Necessary and sufficient conditions for the finite-range well 1 − r⁶ to bind

In the continuum in three dimensions, H = −∇² − g v(r) (ħ = 1, mass ½), with v(r) = 1 − r⁶ for r < 1 and v = 0 beyond. For angular momenta ℓ = 0, 1, 3, 5, 6, 7 and 15, bound the coupling at which the first bound state appears.

Bounds and their coefficients are rounded outwards (lower bounds down, sufficient couplings up). The table of lower bounds and the errors come from the printed numbers.

With t = ln r and λ = ℓ + ½, a sector binds exactly when some w(t), which stands for √r times the radial function, has ∫(w′² + λ²w²) dt < g∫q w² dt, where q = r²v. Hölder's inequality and the sharp Sobolev inequality on the line then require g^p I(p) ≥ C(2λ)^(2p−1), with I(p) = ∫q^p dt and C = p^p Γ(p)²/((p − 1)^(p−1) Γ(2p)) (Glaser–Martin–Grosse–Thirring). p = 1 is Bargmann's condition.

I(1) = ∫₀¹ [r − r⁷] dr = 1/2 − 1/8 = 3/8 = 0.375, so g ≥ 16λ/3
I(5/4) ≈ 0.267022, so g ≥ 7.4152λ^(6/5)
I(3/2) ≈ 0.196350, so g ≥ 7.5595λ^(4/3)
I(2) = ∫₀¹ [r³ − 2r⁹ + r¹⁵] dr = 1/4 − 1/5 + 1/16 = 9/80 = 0.1125, so g ≥ 6.8853λ^(3/2)
I(3) = ∫₀¹ [r⁵ − 3r¹¹ + 3r¹⁷ − r²³] dr = 1/6 − 1/4 + 1/6 − 1/24 = 1/24 ≈ 0.0416667, so g ≥ 5.5699λ^(5/3)
I(4) = ∫₀¹ [r⁷ − 4r¹³ + 6r¹⁹ − 4r²⁵ + r³¹] dr = 1/8 − 2/7 + 3/10 − 2/13 + 1/32 = 243/14560 ≈ 0.0166896, so g ≥ 4.7739λ^(7/4)
I(6) = ∫₀¹ [r¹¹ − 6r¹⁷ + 15r²³ − 20r²⁹ + 15r³⁵ − 6r⁴¹ + r⁴⁷] dr = 1/12 − 1/3 + 5/8 − 2/3 + 5/12 − 1/7 + 1/48 = 1/336 ≈ 0.00297619, so g ≥ 3.9338λ^(11/6)
p → ∞ is Hardy's bound. q peaks at r ≈ 0.794, where dq/dr = 2r − 8r⁷ vanishes, and q ≤ 0.47248 gives g ≥ 2.1164λ².

The resulting lower bounds on g are:
ℓ | p = 1 | 5/4 | 3/2 | 2 | 3 | 4 | 6 | ∞
0 | 2.66 | 3.22 | 2.99 | 2.43 | 1.75 | 1.41 | 1.10 | 0.529
1 | 8.00 | 12.0 | 12.98 | 12.64 | 10.9 | 9.70 | 8.27 | 4.76
3 | 18.6 | 33.3 | 40.1 | 45.0 | 44.9 | 42.7 | 39.1 | 25.9
5 | 29.3 | 57.3 | 73.3 | 88.8 | 95.4 | 94.2 | 89.5 | 64.0
6 | 34.6 | 70.0 | 91.7 | 114 | 126.0 | 126.3 | 121.6 | 89.4
7 | 40.0 | 83.2 | 110 | 141 | 160.0 | 162.2 | 158.1 | 119
15 | 82.6 | 198 | 292 | 420 | 536 | 578 | 598.5 | 508

As v never rises, the s wave also needs √g ∫√v dr ≥ π/2 (Calogero–Cohn), and ∫√v dr ≈ 0.910744 gives g ≥ 2.97. Martin's s-wave condition is g² ∫v dr ∫r²v dr ≥ 1. Here ∫v dr = 1 − 1/7 = 6/7 ≈ 0.857143 and ∫r²v dr = 1/3 − 1/9 = 2/9 ≈ 0.222222, so g ≥ 2.29.

Any trial w gives a sufficient coupling, the left side's integral over the right's. Calogero's has a kink at r = R, and the Sobolev optimizers are smooth.
ℓ = 0: √min(r/R, R/r) with R = 0.65 gives 1/0.27649, or 3.62. √sech(ln(r/0.58)) gives (3π/8)/0.342743, or 3.44.
ℓ = 1: min(r/R, R/r)^(3/2) with R = 0.69 gives 3/0.18271, or 16.5. √sech(3 ln(r/0.66)) gives (9π/8)/0.257250, or 13.74.
ℓ = 3: min(r/R, R/r)^(7/2) with R = 0.74 gives 7/0.10847, or 64.6. sech(7 ln(r/0.7)/2) gives (28/3)/0.194386, or 48.02.
ℓ = 5: min(r/R, R/r)^(11/2) with R = 0.75 gives 11/0.076515, or 143.8. sech²(11 ln(r/0.71)/4) gives (88/5)/0.177893, or 98.94.
ℓ = 6: min(r/R, R/r)^(13/2) with R = 0.76 gives 13/0.066534, or 196. sech²(13 ln(r/0.72)/4) gives (104/5)/0.158836, or 131.0.
ℓ = 7: min(r/R, R/r)^(15/2) with R = 0.77 gives 15/0.058766, or 256. sech³(5 ln(r/0.72)/2) gives (192/7)/0.164018, or 167.3.
ℓ = 15: min(r/R, R/r)^(31/2) with R = 0.8 gives 31/0.029876, or 1038. sech⁵(31 ln(r/0.75)/10) gives (15872/231)/0.113229, or 606.9.

A validated node count gives the true thresholds, and relative errors are measured from the middle of its interval. The table has them for the better upper bound and for the best finite p above. Its last columns share out the latter's loss, unless that is negligible, between the two inequalities, in the true state (uncertified).
ℓ | between | upper bound's error | p | its error | Hölder's share | Sobolev's
0 | 3.329 and 3.330 | 3.3% | 5/4 | 3.3% | 88% | 12%
1 | 13.599 and 13.600 | 1.0% | 3/2 | 4.6% | 83% | 17%
3 | 47.368 and 47.369 | 1.4% | 2 | 5.0% | 78% | 22%
5 | 98.139 and 98.140 | 0.82% | 3 | 2.8% | 79% | 21%
6 | 129.83 and 129.84 | 0.90% | 4 | 2.7% | 71% | 29%
7 | 165.73 and 165.74 | 0.94% | 4 | 2.1% | 73% | 27%
15 | 604.28 and 604.29 | 0.43% | 6 | 0.96% | 71% | 29%